Quantum energy of scalar vibrations on a two-dimensional net with coordination 3, 4, 5 and 6 at T = 1/4

The infinite net has sites A, B, C and D in each cell (r₁,r₂). The bonds are A–B(−1,0), A–C, A–C(0,−1), B–B(0,1), B–D, B–D(0,−1), C–C(0,1), C–D, C–D(0,−1) and their translates, where a bare letter means cell 0. Each site has one displacement u, with mass 1 on A, C, D and 4 on B. Bonds have energy ½κ(u − u′)², with κ = 1 on every bond. With ħ and Boltzmann's constant 1, bound W, the excess of the quantum over the classical mean energy per mode.

Bounds are rounded outwards (lower ones down, upper ones up), and the gaps between them come from the printed numbers.

W is the mean of g = T(y coth y − 1), y = 2√x, over the eigenvalues x = ω² of D, the matrix of force constants with each row divided by the mass of its site. As a sum of 2Tx/(x + ν²) over Matsubara frequencies ν, g(x) has derivatives of alternating sign. The absolute entries of D map the site weights (1, 1, 2, 1) to (8, 5/2, 20, 10), at most 10 times as much, so x ≤ 10.

Site A has one spring to mass 4 and two springs to mass 1, so Dᵢᵢ = 3 and (D²)ᵢᵢ = 3² + 1/4 + 2×1 = 45/4.
Site B has two springs to mass 4 and three springs to mass 1, so Dᵢᵢ = 5/4 and (D²)ᵢᵢ = (5/4)² + 2×1/16 + 3×1/4 = 39/16.
Site C has six springs to mass 1, so Dᵢᵢ = 6 and (D²)ᵢᵢ = 6² + 6×1 = 42.
Site D has two springs to mass 4 and two springs to mass 1, so Dᵢᵢ = 4 and (D²)ᵢᵢ = 4² + 2×1/4 + 2×1 = 37/2.

For k = 0, 1, …, the moments mₖ = ⟨xᵏ⟩ begin 1, 57/16, 1187/64, 29319/256, 789651/1024, 22269427/4096. The means of (10 − x)xᵏ begin 103/16, 1093/64, 18161/256, 383109/1024, 9316613/4096.

A Gauss, Radau or Lobatto rule replaces the spectrum by a few weighted nodes with the same moments up to order K, fixing none, one or both ends of x's range as nodes. The others are the roots of a polynomial that is orthogonal under the weight which vanishes at those ends. The rule integrates a Hermite interpolant of g, whose remainder has one sign, so rules with a node at 0 give lower bounds and the others upper bounds.
K = 1: Lobatto gives (103/160) g(0) + (57/160) g(10), so W ≥ 0.474.
   Gauss gives g(57/16), so W ≤ 0.695.
K = 2: Radau gives 0.3157 g(0) + 0.6843 g(1187/228), so W ≥ 0.609.
   Radau gives 0.8762 g(1093/412) + 0.1238 g(10) ≈ 0.497 + 0.165, so W ≤ 0.662.
K = 3: Lobatto gives 0.2326 g(0) + 0.7033 g(4.154) + 0.06412 g(10) ≈ 0 + 0.541 + 0.085, so W ≥ 0.626.
   Gauss, from the roots of 11992x² − 99234x + 131107, gives 0.6156 g(1.650) + 0.3844 g(6.625) ≈ 0.246 + 0.399, so W ≤ 0.645.
K = 4: Radau, from the roots of 524428x² − 5104227x + 9713997, gives 0.1294 g(0) + 0.58377 g(2.5950) + 0.286864 g(7.13792) ≈ 0 + 0.32575 + 0.31151, so W ≥ 0.6372.
   Radau, from the roots of 1351868x² − 9805127x + 11114527, gives 0.53877 g(1.4062) + 0.43518 g(5.847) + 0.026045 g(10) ≈ 0.1904 + 0.4174 + 0.0347, so W ≤ 0.6425.

Gaps are relative to the last row's midpoint, W ≈ 0.640, and some odd K are skipped.
K | W ≥ | W ≤ | gap/W
5 | 0.6382 | 0.6401 | 0.30%
6 | 0.63940 | 0.63990 | 0.078%
7 | 0.63954 | 0.63973 | 0.030%
8 | 0.639616 | 0.639687 | 0.011%
10 | 0.6396428 | 0.6396486 | 0.00091%
12 | 0.63964480 | 0.63964548 | 0.00011%
13 | 0.63964500 | 0.63964527 | 4.2×10⁻⁵%
These rules and 20 exact moments took 0.1 s. The Wigner–Kirkwood series begins 19/16 − 1187/720 + 9773/2520 − 87739/8400 ≈ −7.028, with growing terms. Over a range of T, K = 8 gives:
T | W ≥ | W ≤
1 | 0.274361 | 0.274362
1/2 | 0.460924 | 0.460925
1/4 | 0.639616 | 0.639687
1/8 | 0.7540 | 0.7555
1/16 | 0.8137 | 0.8176

Taking diagonal elements on D alone, with moments 1, 4, 37/2, 189/2, 16897/32, 407093/128, …, bounds its kinetic energy per coordinate: 0.489139271 ≤ ⟨p²/2m⟩ ≤ 0.489139316, where classically it is 1/8.